Bottom of the lowest band, from local energies, in a rectangular lattice with plane group pm

A particle in the infinite continuum has H = −∇² + V, where

V = −0.2 C₁ − 0.2 C₂ + 0.1 C₃
C₁ = sin y
C₂ = cos x
C₃ = cos x cos y

The coordinates are the phases bᵢ·r of the cell's reciprocal basis, so ∇² = ∂x² + 0.75∂y², with energies in units of ħ²b₁²/2m. Reciprocal vectors G = (h, j) have integer entries, and |G|² = h² + 0.75j². Bound the least energy E₀, which is measured from V's mean.

Bounds are rounded outwards (lower ones down, upper ones up). Percentages come from the printed numbers.

Term by term V ≥ −(0.2×1 + 0.2×1 + 0.1×1) = −0.5, and subdividing the cell proves V ≥ v = −0.424. To improve on E₀ ≥ −0.424, write H = (∇ + ∇S)†·(∇ + ∇S) + ε, with S real and periodic. Here ε = V + ∇²S − |∇S|² is the local energy of exp(−S). The first term is nonnegative and annihilates exp(−S), so min ε ≤ E₀ ≤ max ε (Barta).

Build S from C₁, C₂ and C₃. Each symmetrized wave C below has −∇²C = tC, so its coefficient in ∇Cᵢ·∇Cⱼ is that in CᵢCⱼ times (tᵢ + tⱼ − t)/2.

wave | t | size at most
C₁ | 0.75 | 1
C₂ | 1 | 1
C₃ | 1.75 | 1
C₄ = cos y | 0.75 | 1
C₅ = cos x sin y | 1.75 | 1
C₆ = cos 2y | 3 | 1
C₇ = cos 2x | 4 | 1
C₈ = cos x sin 2y | 4 | 1
C₉ = cos 2x cos y | 4.75 | 1
C₁₀ = cos 2x cos 2y | 7 | 1

C₁² = 1/2 − (1/2) C₆, so |∇C₁|² = 3/8 + (3/8) C₆
C₁C₂ = C₅, so ∇C₁·∇C₂ = 0
C₁C₃ = (1/2) C₈, so ∇C₁·∇C₃ = −(3/8) C₈
C₂² = 1/2 + (1/2) C₇, so |∇C₂|² = 1/2 − (1/2) C₇
C₂C₃ = (1/2) C₄ + (1/2) C₉, so ∇C₂·∇C₃ = (1/2) C₄ − (1/2) C₉
C₃² = 1/4 + (1/4) C₆ + (1/4) C₇ + (1/4) C₁₀, so |∇C₃|² = 7/16 + (1/16) C₆ − (1/16) C₇ − (7/16) C₁₀

For S = s₁C₁ + s₂C₂ + s₃C₃, ε has mean −0.375 s₁² − 0.5 s₂² − 0.4375 s₃², and its terms include C₁ times −0.2 − 0.75 s₁, C₂ times −0.2 − s₂ and C₃ times 0.1 − 1.75 s₃.

The coefficients −4/15, −0.2 and 2/35 would make ∇²S cancel V. Tuned for a term-by-term estimate, S = −0.26 C₁ − 0.2 C₂ + 0.057 C₃ gives
ε = −0.0467714375 − 0.005 C₁ + 0.00025 C₃ + 0.0114 C₄ − 0.0255530625 C₆ + 0.0202030625 C₇ − 0.011115 C₈ − 0.0114 C₉ + 0.0014214375 C₁₀.
The waves add up to at most 0.08635 in size, so E₀ ≥ −0.1332.

Tuned for the true minimum, S = −0.22 C₁ − 0.17 C₂ + 0.059 C₃ gives
ε = −0.0341229375 − 0.035 C₁ − 0.03 C₂ − 0.00325 C₃ + 0.01003 C₄ − 0.0183675625 C₆ + 0.0146675625 C₇ − 0.009735 C₈ − 0.01003 C₉ + 0.0015229375 C₁₀.
At (π/2, π), ε ≈ −0.0887, and subdivision proves −0.0970 ≤ ε ≤ 0.064 everywhere.

Since min ε is concave in S, it can be maximized numerically, and then proved by subdivision. The listed waves join S in order of their terms' sizes in the last ε above. The shortfall is measured from the upper end of −0.04705 ≤ E₀ ≤ −0.04704, which Ritz's method and a Schur complement give in 480 fully symmetric functions (the ground state is positive, so it has that symmetry).

waves in S | rounded coefficients of C₁, C₂, C₃ | E₀ ≥ | relative shortfall | time
C₁, C₂ and C₃ | −0.22, −0.16, 0.059 | −0.0958 | 104% | 58 ms
+ C₆, C₇ | −0.25, −0.20, 0.052 | −0.0633 | 35% | 34 ms
+ C₄, C₈, C₉ | −0.26, −0.20, 0.055 | −0.0539 | 15% | 91 ms
+ C₅, C₁₀ | −0.26, −0.20, 0.054 | −0.0534 | 14% | 0.1 s
+ 10 more from the previous row's ε | −0.26, −0.20, 0.057 | −0.0495 | 5.2% | 0.1 s
+ 20 more from the previous row's ε | −0.26, −0.20, 0.057 | −0.0485 | 3.1% | 0.4 s

Add one wave to C₁, C₂ and C₃ and optimize again, for six of the seven others. C₄ with a rounded coefficient of 0.022 gives E₀ ≥ −0.0827 (removing 27% of the shortfall), C₆ with −0.0087 gives −0.0771 (38%), C₇ with 0.0066 gives −0.0784 (36%), C₉ with −0.0038 gives −0.0824 (27%) and C₁₀ with 0.0036 gives −0.0839 (24%). C₈ removes little or nothing.

Second-order perturbation theory gives −0.2²×(1/2)/0.75 − 0.2²×(1/2)/1 − 0.1²×(1/4)/1.75 ≈ −0.048095, which is provably too low, by about 2.2% of |E₀|.